Which occupied and virtual blocks of T1 and T2 matter: 8 electrons in 7 orbitals of 2-azabutadiene with its C1–H6 bond stretched to 1.25 Å

2-azabutadiene (C₃H₅N, SMILES C=CN=C, with its heavy atoms numbered from the left), with its C1–H6 bond stretched from 1.08 to 1.25 Å. Bond lengths in Å: C1–C2 1.33; C1–H5 1.07. We keep 8 electrons in 7 localized RHF/cc-pVDZ orbitals, and freeze the other 22. Filled in the mean field: 1 = σ(C1–H5), 2 = sp(N), 3 = π(C1–C2), 4 = σ(C1–H6). Empty: 5 = σ*(C1–H6), 6 = π*(C1–C2), 7 = σ*(C1–H5).

H = Σ h_pq E_pq + ½ Σ (pq|rs)(E_pq E_rs − δ_qr E_ps), where E_pq = a_p†a_q + b_p†b_q, and a and b annihilate up and down electrons. Our bounds are for this finite model, defined by these rounded integrals, with h_pq = h_qp, (pq|rs) = (qp|rs) = (rs|pq) and all others zero. Repulsion integrals under 10 were replaced by their mean field. All energies are in millihartree.
h11 = −3216, h22 = −2456, h33 = −2758, h44 = −3075, h55 = −2428, h66 = −2509, h77 = −2315, h12 = −6, h13 = 3, h14 = −129, h15 = −50, h17 = −340, h23 = 2, h24 = 4, h26 = −60, h27 = 11, h36 = −266, h45 = −364, h47 = −27, h56 = −2, h57 = −18, h67 = −9
(11|11) = 705, (11|22) = 167, (11|33) = 375, (11|44) = 385, (11|55) = 403, (11|66) = 385, (11|77) = 646, (22|22) = 724, (22|33) = 247, (22|44) = 189, (22|55) = 187, (22|66) = 284, (22|77) = 170, (33|33) = 449, (33|44) = 357, (33|55) = 363, (33|66) = 456, (33|77) = 373, (44|44) = 640, (44|55) = 603, (44|66) = 365, (44|77) = 391, (55|55) = 617, (55|66) = 373, (55|77) = 410, (66|66) = 494, (66|77) = 383, (77|77) = 646
(13|13) = 19, (14|14) = 15, (15|15) = 21, (16|16) = 24, (17|17) = 153, (26|26) = 18, (34|34) = 16, (35|35) = 12, (36|36) = 129, (37|37) = 12, (45|45) = 156, (46|46) = 19, (47|47) = 19, (56|56) = 16, (57|57) = 21, (67|67) = 17
(11|14) = 11, (11|23) = 15, (11|26) = 27, (11|36) = 107, (11|45) = 103, (11|47) = 31, (22|17) = 21, (22|26) = −75, (22|27) = −11, (22|36) = −52, (22|45) = 13, (22|47) = −10, (33|17) = 74, (33|26) = 27, (33|45) = 80, (33|57) = −20, (44|14) = 22, (44|15) = 30, (44|17) = 87, (44|23) = 12, (44|26) = 22, (44|36) = 97, (55|14) = 16, (55|15) = 24, (55|17) = 97, (55|23) = 12, (55|26) = 23, (55|36) = 98, (66|17) = 82, (66|26) = 26, (66|36) = −16, (66|45) = 88, (66|57) = −17, (77|23) = 14, (77|26) = 27, (77|36) = 104, (77|45) = 108, (77|47) = 24
(13|16) = 20, (13|37) = 13, (13|67) = 15, (14|15) = 15, (14|17) = 14, (14|36) = 12, (14|45) = 11, (14|47) = 12, (14|57) = 12, (15|47) = 11, (15|57) = 17, (16|37) = 14, (16|46) = 12, (16|67) = 18, (17|36) = 35, (17|45) = 41, (17|57) = −11, (23|36) = 18, (34|35) = 12, (34|46) = 17, (34|56) = 14, (35|46) = 13, (35|56) = 13, (36|45) = 36, (37|67) = 14, (45|57) = −10, (46|56) = 16, (47|57) = 17

We want the energy E of the lowest singlet to within 0.3, using only some blocks of the three-index conditions. A block takes each factor from one class of the mean field's orbitals: occupied (o), {1,2,3,4}; virtual (v), {5,6,7}. The variational 2-RDM (two-electron reduced density matrix) lower bound, or bootstrap, is a semidefinite program. Its unknowns are the one- and two-body moments (expectation values), and it minimizes ⟨H⟩ under conditions that the true state meets. The moments that it finds, the minimizer, need not be those of any state. They can be taken real, and averaged over spin rotations. We start with the sum rules ⟨N⟩ = 8, ⟨E_pq N⟩ = 8⟨E_pq⟩ and ⟨S²⟩ = 0, and with ⟨O†O⟩ ≥ 0 for every O that removes two electrons (the P condition), adds two (Q) or moves one (G). At each step we try further conditions, shortlist them, and from that list keep the cheapest that meets the target, or else the cheapest that gains at least half as much as the best. A new block can be a matrix of its own, or share one with other blocks, which adds the entries between them. If it joins the last matrix that we kept, we count only the rise in cost.

For orbital 1, say, α1 = a1†a1, β1 = b1†b1, α1′ = 1 − α1, n1 = E11, m1 = 2 − n1, S1 is its spin, and z1 and d1 project on zero and double occupation. A configuration lists the number of electrons in each orbital. The upper bound comes from a truncated configuration-interaction (CI) trial state, here multireference CISD (up to two electrons moved from 2222000, 2202020 or 2220200), at −13773.492. Its main configurations, with their weights rounded down, are 2222000 94.5%, 2202020 2.8%, 2220200 1.1%, 0222002 0.67%, 2211110 0.21%, 1212011 0.15%. We build several such states with the help of full CI, which is affordable here, and pick one with a small error. Full CI also guides the search, by showing how much is left to gain. Numbers are computed in floating point unless they are called proved. Proved bounds are rounded outwards. Unproved energies and gains can be off by 1 in their last digit, as we round them so that they add up. Working uses the printed numbers, an expectation value given without working uses the unrounded moments, and a 0 may be a small number rounded.

Step 1. P, Q and G give −13778.472, which leaves a gap of 4.980. We show a few of the moments, rounded, in units of 10⁻⁴. We mostly pick ones that differ a lot from the trial state's, or that a test below depends on.
moment | meaning | trial state | minimizer
d6 | π*(C1–C2) doubly occupied | 302 | 342
m4n5 | holes in σ(C1–H6) times electrons in σ*(C1–H6) | 534 | 608
m4n6 | holes in σ(C1–H6) times electrons in π*(C1–C2) | 45 | 149
n5n6 | electrons in σ*(C1–H6) times electrons in π*(C1–C2) | 41 | 146
E54² | a pair from σ(C1–H6) to σ*(C1–H6) | −2214 | −2352
E71² | a pair from σ(C1–H5) to σ*(C1–H5) | −1669 | −1844
E43E65 | electrons from π(C1–C2) to σ(C1–H6) and from σ*(C1–H6) to π*(C1–C2) | −271 | −358
Against the trial state, the minimizer changes the terms of H that move no electrons by +5.76. Among the others, it saves most on moving a pair from σ(C1–H5) to σ*(C1–H5) (−2.68), then a pair from σ(C1–H6) to σ*(C1–H6) (−2.15), then a pair from π(C1–C2) to π*(C1–C2) (−1.90).
With K = n5 + n6 + n7 electrons excited, ⟨K(K − 1)⟩/⟨K⟩ would be 1 for double excitations alone. It is 1.06 in the trial state and 1.48 in the minimizer, whose excitations come in larger bunches.

To find the numbered tests, we scan thousands of simple three-index inequalities at the minimizer, and pick a few that it breaks, favouring short ones with a large estimated gain.

Erdahl's T1 condition is ⟨O†O + OO†⟩ ≥ 0 for any sum O of products of three annihilators. The three-body terms cancel.
(1) This tests the amplitude for moving two electrons from π(C1–C2) and σ*(C1–H6) to σ(C1–H6) and π*(C1–C2) with the T1 operators u = a4a5b6, v = a4b5a6 and w = a3a5b5, writing (u,v) for ⟨u†v + vu†⟩.
(u,u) = ⟨α4α5β6 + α4′α5′β6′⟩ = ⟨½ m4 − ¼ m4n5 − ¼ m4n6 + ¼ n5n6 + ⅓ S4·S5 − ⅓ S4·S6 − ⅓ S5·S6⟩ = ½(310) − ¼(608) − ¼(149) + ¼(146) + ⅓(−9) − ⅓(0) − ⅓(0) = −0.75, which is already impossible
(v,v) = ⟨α4β5α6 + α4′β5′α6′⟩ = ⟨½ m4 − ¼ m4n5 − ¼ m4n6 + ¼ n5n6 − ⅓ S4·S5 + ⅓ S4·S6 − ⅓ S5·S6⟩ = ½(310) − ¼(608) − ¼(149) + ¼(146) − ⅓(−9) + ⅓(0) − ⅓(0) = 5.25
(w,w) = ⟨α3α5β5 + α3′α5′β5′⟩ = ⟨½ m3 + d5 − ½ m3n5⟩ = ½(682) + 150 − ½(135) = 423.5
(u,v) = ⟨−a5†b6†b5a6⟩ = ⟨⅔ S5·S6⟩ = ⅔(0) = 0
(u,w) = ⟨a4†b6†b5a3⟩ = ⟨⅓ E43E65 + ⅙ E63E45⟩ = ⅓(−358) + ⅙(203) = −85.5
(v,w) = ⟨−a4†a6†a5a3⟩ = ⟨−⅙ E43E65 + ⅙ E63E45⟩ = −⅙(−358) + ⅙(203) = 93.5
For O = 3u − 3v + w, (O,O) = 9(−0.75) + 9(5.25) + 423.5 − 18(0) + 6(−85.5) − 6(93.5) = −610, which is impossible. The trial state gives 63.

T2 is like T1, but for products of a creator followed by two annihilators.
(2) This tests the amplitude for moving two electrons from π(C1–C2) and σ*(C1–H6) to σ(C1–H6) and π*(C1–C2) with the T2 operators u = b6†b5a6, v = a3†a4a6 and w = b3†b4a6.
(u,u) = ⟨β5α6β6′ + β5′α6′β6⟩ = ⟨½ n6 − d6 − ⅔ S5·S6⟩ = ½(689) − 342 − ⅔(0) = 2.5
(v,v) = ⟨α3′α4α6 + α3α4′α6′⟩ = ⟨½ m4 − ¼ m3m4 + ¼ m3n6 − ¼ m4n6 − ⅓ S3·S4 − ⅓ S3·S6 + ⅓ S4·S6⟩ = ½(310) − ¼(136) + ¼(1354) − ¼(149) − ⅓(−3) − ⅓(−4) + ⅓(0) ≈ 425
(w,w) = ⟨β3′β4α6 + β3β4′α6′⟩ = ⟨½ m4 − ¼ m3m4 + ¼ m3n6 − ¼ m4n6 − ⅓ S3·S4 + ⅓ S3·S6 − ⅓ S4·S6⟩ = ½(310) − ¼(136) + ¼(1354) − ¼(149) − ⅓(−3) + ⅓(−4) − ⅓(0) ≈ 422
(u,v) = ⟨a4†b6†b5a3⟩ = ⟨⅓ E43E65 + ⅙ E63E45⟩ = ⅓(−358) + ⅙(203) = −85.5
(u,w) = ⟨b4†b6†b5b3⟩ = ⟨⅙ E43E65 − ⅙ E63E45⟩ = ⅙(−358) − ⅙(203) = −93.5
(v,w) = ⟨a3†b4†b3a4⟩ = ⟨−⅔ S3·S4⟩ = −⅔(−3) = 2
For O = 5u + v + w, (O,O) = 25(2.5) + 425 + 422 + 10(−85.5) + 10(−93.5) + 2(2) = −876.5, which is impossible. The trial state gives 289.

A condition's cost is its number of Lagrange multipliers: one for an equation or inequality, and r(r + 1)/2 for each spin block with r rows, which makes 3724 for P, Q and G. Its least eigenvalue is that of its matrix at the current minimizer, in the moments' units, with a row for each distinct product of operators. Its gain is the rise in the bound when we add it and solve again.
condition | cost | least eigenvalue | gain
T1 on ooo | 220 | 9473 | 0.000
T1 on oov | 1347 | −37 | 3.292
T1 on ovv | 744 | −36 | 2.489
T1 on vvv | 37 | 9473 | 0.000
T2 on o†oo | 2380 | −7.8 | 0.093
T2 on o†ov | 5832 | −37 | 3.098
T2 on o†vv | 744 | 9467 | 0.000
T2 on v†oo | 1347 | 9462 | 0.000
T2 on v†ov | 3294 | −43 | 2.613
T2 on v†vv | 423 | −0.87 | 0.001
We keep T1 on ovv, and the gap falls to 2.491.

Step 2.
moment | meaning | trial state | minimizer
z3 | π(C1–C2) empty | 296 | 324
m1m3 | holes in σ(C1–H5) times holes in π(C1–C2) | 26 | 75
m1n6 | holes in σ(C1–H5) times electrons in π*(C1–C2) | 33 | 109
n6n7 | electrons in π*(C1–C2) times electrons in σ*(C1–H5) | 26 | 98
E61E64 | electrons from σ(C1–H5) to π*(C1–C2) and from σ(C1–H6) to π*(C1–C2) | −135 | −482
⟨K(K − 1)⟩/⟨K⟩ is 1.36, against 1.06 in the trial state.

(3) This tests the amplitude for moving two electrons from σ(C1–H5) and π*(C1–C2) to π(C1–C2) and σ*(C1–H5) with the T2 operators u = E31a7, v = E67a7 and w = E43a7.
(u,u) = ⟨m1 − ½ m1m3 − ½ m1n7 + ½ m3n7 − 2 S1·S3⟩ = 191 − ½(75) − ½(333) + ½(76) − 2(−7) = 39
(v,v) = ⟨½ n6 + d7 − ½ n6n7⟩ = ½(702) + 75 − ½(98) = 377
(w,w) = ⟨m3 − ½ m3m4 − ½ m3n7 + ½ m4n7 − 2 S3·S4⟩ = 672 − ½(77) − ½(76) + ½(74) − 2(−12) = 656.5
(u,v) = ⟨½ E31E76⟩ = ½(−256) = −128
(u,w) = ⟨E13E43⟩ = 97
(v,w) = ⟨½ E43E76⟩ = ½(−4) = −2
For O = 9u + 3v − w, (O,O) = 81(39) + 9(377) + 656.5 + 54(−128) − 18(97) − 6(−2) = −1437.5, which is impossible. The trial state gives 1359.

(4) This tests the amplitude for moving two electrons from π(C1–C2) and σ*(C1–H6) to σ(C1–H6) and π*(C1–C2) with the T2 operators u = b3†a3b6, v = b1†a3b7 and w = b4†a3b5.
(u,u) = ⟨α3β3′β6 + α3′β3β6′⟩ = ⟨½ m3 − z3 − ⅔ S3·S6⟩ = 15
(v,v) = ⟨β1′α3β7 + β1α3′β7′⟩ = ⟨½ m3 − ¼ m1m3 + ¼ m1n7 − ¼ m3n7 + ⅓ S1·S3 − ⅓ S1·S7 − ⅓ S3·S7⟩ = 381
(w,w) = ⟨α3β4′β5 + α3′β4β5′⟩ = ⟨½ m3 − ¼ m3m4 − ¼ m3n5 + ¼ m4n5 + ⅓ S3·S4 − ⅓ S3·S5 − ⅓ S4·S5⟩ = 434
(u,v) = ⟨−b3†b7†b6b1⟩ = ⟨−⅙ E31E76 + ⅙ E71E36⟩ = 70
(u,w) = ⟨−b4†b6†b5b3⟩ = ⟨−⅙ E43E65 + ⅙ E63E45⟩ = 87
(v,w) = ⟨−b4†b7†b5b1⟩ = ⟨−⅙ E41E75 + ⅙ E71E45⟩ = 45
For O = 6u − v − w, (O,O) = 36(15) + 381 + 434 − 12(70) − 12(87) + 2(45) = −439, which is impossible. The trial state gives 176.

From here on we list a block on its own only if its least eigenvalue is negative, and among the six lowest for single blocks. We try only a few shared matrices: up to five that add a block to the last matrix that we kept and, from step 3, up to two that pair new blocks of the other type, T1 or T2. Where there are more to choose from, we compare their least eigenvalues, and favour low ones. We solve with 12 conditions, and list 7.
condition | cost | least eigenvalue | gain
T1 on oov | 1347 | −21 | 0.954
T2 on o†oo | 2380 | −2.8 | 0.027
T2 on o†ov | 5832 | −19 | 0.834
T2 on v†ov | 3294 | −6.4 | 0.352
T1 on ovv and ooo in one matrix | 988 | −20 | 0.896
T1 on ovv and oov in one matrix | 3291 | −24 | 1.416
T1 on ovv and vvv in one matrix | 337 | −1.3 | 0.025
We keep T1 on ovv and ooo in one matrix, and the gap falls to 1.595.

Step 3. The unit is now 10⁻⁵.
moment | meaning | trial state | minimizer
d7 | σ*(C1–H5) doubly occupied | 717 | 780
m1m4 | holes in σ(C1–H5) times holes in σ(C1–H6) | 185 | 628
m1n7 | holes in σ(C1–H5) times electrons in σ*(C1–H5) | 3110 | 3293
m4n7 | holes in σ(C1–H6) times electrons in σ*(C1–H5) | 198 | 609
E63E54 | electrons from π(C1–C2) to π*(C1–C2) and from σ(C1–H6) to σ*(C1–H6) | −5980 | −6808

(5) This tests the amplitude for moving a pair from σ(C1–H5) to σ(C1–H6) with the T1 operators u = a1b1a7, v = a4b4a7 and w = a3b3a7.
(u,u) = ⟨α1β1α7 + α1′β1′α7′⟩ = ⟨½ n7 + z1 − ½ m1n7⟩ = ½(1777) + 796 − ½(3293) = 38
(v,v) = ⟨α4β4α7 + α4′β4′α7′⟩ = ⟨½ n7 + z4 − ½ m4n7⟩ = ½(1777) + 1322 − ½(609) = 1906
(w,w) = ⟨α3β3α7 + α3′β3′α7′⟩ = ⟨½ n7 + z3 − ½ m3n7⟩ = ½(1777) + 3035 − ½(540) = 3653.5
(u,v) = ⟨a4†b4†b1a1⟩ = ⟨½ E41²⟩ = ½(653) = 326.5
(u,w) = ⟨a3†b3†b1a1⟩ = ⟨½ E31²⟩ = ½(655) = 327.5
(v,w) = ⟨a4†b4†b3a3⟩ = ⟨½ E43²⟩ = ½(525) = 262.5
For O = 13u − 2v − w, (O,O) = 169(38) + 4(1906) + 3653.5 − 52(326.5) − 26(327.5) + 4(262.5) = −6743.5, which is impossible. The trial state gives 2921.

(6) This tests the amplitude for moving two electrons from σ(C1–H5) and π*(C1–C2) to π(C1–C2) and σ*(C1–H5) with the T2 operators u = b7†a1a7, v = b5†a1a5 and w = b6†a3a7.
(u,u) = ⟨α1α7β7′ + α1′α7′β7⟩ = ⟨½ n7 − d7 + ⅔ S1·S7⟩ = ½(1777) − 780 + ⅔(−101) ≈ 41
(v,v) = ⟨α1α5β5′ + α1′α5′β5⟩ = ⟨½ n5 − d5 + ⅔ S1·S5⟩ = ½(3032) − 1322 + ⅔(43) ≈ 223
(w,w) = ⟨α3β6′α7 + α3′β6α7′⟩ = ⟨½ n7 + ¼ m3n6 − ¼ m3n7 − ¼ n6n7 + ⅓ S3·S6 + ⅓ S3·S7 + ⅓ S6·S7⟩ = ½(1777) + ¼(12508) − ¼(540) − ¼(614) + ⅓(−106) + ⅓(76) + ⅓(−133) ≈ 3673
(u,v) = ⟨−a5†b7†b5a7⟩ = ⟨⅔ S5·S7⟩ = ⅔(−59) ≈ −39
(u,w) = ⟨−a3†b7†b6a1⟩ = ⟨−⅓ E31E76 − ⅙ E71E36⟩ = −⅓(−2334) − ⅙(1646) ≈ 504
(v,w) = 0
For O = 7u + v − w, (O,O) = 49(41) + 223 + 3673 + 14(−39) − 14(504) − 2(0) = −1697, which is impossible. The trial state gives 967.

We solve with 12 conditions, and list 9.
condition | cost | least eigenvalue | gain
T1 on oov | 1347 | −62 | 0.213
T2 on o†oo | 2380 | −8.3 | 0.002
T2 on o†ov | 5832 | −52 | 0.144
T2 on v†ov | 3294 | −58 | 0.175
T2 on v†vv | 423 | −1.2 | 0.000
T1 on ovv, ooo and oov in one matrix | 4323 | −156 | 0.772
T1 on ovv, ooo and vvv in one matrix | 501 | −6.4 | 0.028
T2 on o†ov and v†ov in one matrix | 17766 | −129 | 0.659
T2 on o†oo and v†ov in one matrix | 11146 | −96 | 0.473
We keep T1 on ovv, ooo and oov in one matrix, and the gap falls to 0.823.

Step 4. The unit is now 10⁻⁴.
moment | meaning | trial state | minimizer
m1n6 | holes in σ(C1–H5) times electrons in π*(C1–C2) | 33 | 59
m4n6 | holes in σ(C1–H6) times electrons in π*(C1–C2) | 45 | 68
n6n7 | electrons in π*(C1–C2) times electrons in σ*(C1–H5) | 26 | 47
E63E54 | electrons from π(C1–C2) to π*(C1–C2) and from σ(C1–H6) to σ*(C1–H6) | −598 | −668
E71E63 | electrons from σ(C1–H5) to σ*(C1–H5) and from π(C1–C2) to π*(C1–C2) | −515 | −565
Against the trial state, the minimizer changes the terms of H that move no electrons by +1.76. Among the others, it saves most on moving two electrons from π(C1–C2) and σ(C1–H6) to σ*(C1–H6) and π*(C1–C2) (−0.52), then two electrons from σ(C1–H5) and π(C1–C2) to π*(C1–C2) and σ*(C1–H5) (−0.38), then a pair from σ(C1–H5) to σ*(C1–H5) (−0.36).

We solve with 10 conditions, and list 7.
condition | cost | least eigenvalue | gain
T2 on o†oo | 2380 | −0.55 | 0.001
T2 on o†ov | 5832 | −4.0 | 0.111
T2 on v†ov | 3294 | −4.0 | 0.112
T2 on v†vv | 423 | −0.13 | 0.000
T1 on ovv, ooo, oov and vvv in one matrix | 903 | −1.6 | 0.058
T2 on o†oo and v†ov in one matrix | 11146 | −4.9 | 0.160
T2 on o†ov and v†vv in one matrix | 9279 | −4.6 | 0.134
We keep T2 on v†ov, and the gap falls to 0.711.

Step 5. The unit is now 10⁻⁵.
moment | meaning | trial state | minimizer
z2 | sp(N) empty | 11 | 14
m1n6 | holes in σ(C1–H5) times electrons in π*(C1–C2) | 331 | 520
n6n7 | electrons in π*(C1–C2) times electrons in σ*(C1–H5) | 265 | 421
S1·S2 | spin correlation of σ(C1–H5) and sp(N) | 0 | 5
E63E54 | electrons from π(C1–C2) to π*(C1–C2) and from σ(C1–H6) to σ*(C1–H6) | −5980 | −6616

(7) This tests the amplitude for moving an electron from sp(N) to π(C1–C2) with the T2 operators u = b2†b1a2, v = b2†b1a3 and w = b3†b1a2.
(u,u) = ⟨β1α2β2′ + β1′α2′β2⟩ = ⟨½ m2 − z2 − ⅔ S1·S2⟩ = 12
(v,v) = ⟨β1β2′α3 + β1′β2α3′⟩ = ⟨½ m2 − ¼ m1m2 + ¼ m1m3 − ¼ m2m3 − ⅓ S1·S2 − ⅓ S1·S3 + ⅓ S2·S3⟩ = 136
(w,w) = ⟨β1α2β3′ + β1′α2′β3⟩ = ⟨½ m3 + ¼ m1m2 − ¼ m1m3 − ¼ m2m3 − ⅓ S1·S2 − ⅓ S1·S3 + ⅓ S2·S3⟩ = 3160
(u,v) = ⟨−a3†a2β1′ + a3†a2β2′⟩ = ⟨½ E32m2 − ⅓ E32m1 + ⅙ E31E12⟩ = −5
(u,w) = ⟨−b3†b2 + b3†b2β1′ + b3†b2α2′⟩ = ⟨−½ E32 + ½ E32m2 + ⅙ E32m1 + ⅙ E31E12⟩ = 209
(v,w) = ⟨−a3†b3†b2a2⟩ = ⟨−½ E32²⟩ = −208
For O = 14u − v − w, (O,O) = 196(12) + 136 + 3160 − 28(−5) − 28(209) + 2(−208) = −480, which is impossible. The trial state gives 137.

We solve with 11 conditions, and list 7.
condition | cost | least eigenvalue | gain
T2 on o†oo | 2380 | −6.2 | 0.002
T2 on o†ov | 5832 | −8.7 | 0.006
T2 on v†ov and o†oo in one matrix | 7852 | −13 | 0.048
T2 on v†ov and o†ov in one matrix | 14472 | −21 | 0.066
T2 on v†ov and o†vv in one matrix | 3768 | −17 | 0.048
T2 on v†ov and v†oo in one matrix | 5451 | −7.7 | 0.031
T2 on v†ov and v†vv in one matrix | 2691 | −5.6 | 0.018
The last addition has cut the gain of T2 on o†ov from 0.111 to 0.006. We keep T2 on v†ov and o†vv in one matrix, and the gap falls to 0.663.

Step 6. The unit is now 10⁻⁴.
moment | meaning | trial state | minimizer
m3 | holes in π(C1–C2) | 633 | 646
n6 | electrons in π*(C1–C2) | 642 | 656
m1n6 | holes in σ(C1–H5) times electrons in π*(C1–C2) | 33 | 46
E71² | a pair from σ(C1–H5) to σ*(C1–H5) | −1669 | −1687
E63E54 | electrons from π(C1–C2) to π*(C1–C2) and from σ(C1–H6) to σ*(C1–H6) | −598 | −651

We solve with 9 conditions, and list 6.
condition | cost | least eigenvalue | gain
T2 on o†oo | 2380 | −0.67 | 0.003
T2 on o†ov | 5832 | −1.1 | 0.005
T2 on v†ov, o†vv and o†oo in one matrix | 10444 | −2.9 | 0.167
T2 on v†ov, o†vv and o†ov in one matrix | 18504 | −2.9 | 0.101
T2 on v†ov, o†vv and v†oo in one matrix | 7395 | −1.4 | 0.048
T2 on v†ov, o†vv and v†vv in one matrix | 3771 | −1.1 | 0.024
We keep T2 on v†ov, o†vv and o†oo in one matrix, and the gap falls to 0.496.

Step 7.
moment | meaning | trial state | minimizer
m3 | holes in π(C1–C2) | 633 | 642
m4 | holes in σ(C1–H6) | 288 | 294
n6 | electrons in π*(C1–C2) | 642 | 653
E71² | a pair from σ(C1–H5) to σ*(C1–H5) | −1669 | −1683
E63E54 | electrons from π(C1–C2) to π*(C1–C2) and from σ(C1–H6) to σ*(C1–H6) | −598 | −648
Against the trial state, the minimizer changes the terms of H that move no electrons by +1.25. Among the others, it saves most on moving two electrons from π(C1–C2) and σ(C1–H6) to σ*(C1–H6) and π*(C1–C2) (−0.36), then a pair from σ(C1–H5) to σ*(C1–H5) (−0.23), then two electrons from σ(C1–H5) and π(C1–C2) to π*(C1–C2) and σ*(C1–H5) (−0.22).

We solve with 7 conditions, and list 3.
condition | cost | least eigenvalue | gain
T2 on v†ov, o†vv, o†oo and o†ov in one matrix | 25800 | −7.8 | 0.230
T2 on v†ov, o†vv, o†oo and v†oo in one matrix | 10899 | −1.9 | 0.039
T2 on v†ov, o†vv, o†oo and v†vv in one matrix | 5715 | −2.2 | 0.084
We keep T2 on v†ov, o†vv, o†oo and o†ov in one matrix, and the gap falls to 0.266.

T2′ extends T2 by letting each of its two squares add its own single annihilators, on any of the same orbitals, to O.
These seven additions cost 49361, and meet the target. Leaving out each matrix in turn would lose 0.036 and 0.557. For comparison, P, Q and G would leave 0.765 with all of T1 at a cost of 6958, or 0.165 with all of T2′ at a cost of 74781.

For the conditions that we kept, the Lagrange multipliers write H as a constant plus terms with nonnegative expectation values (a sum-of-squares certificate, too long to print). Rounding them and the trial state, checking in exact arithmetic and rounding the result outwards proves −13773.759 ≤ E ≤ −13773.491.
Evaluating the certificate in the trial state shows where the remaining gap is, rounded so as to add up: 0.014 in P, 0.009 in Q, 0.077 in G, 0.026 in T1 on ovv, ooo and oov in one matrix and 0.140 in T2 on v†ov, o†vv, o†oo and o†ov in one matrix. Full CI gives −13773.600, so 0.108 of the gap is the trial state's own error.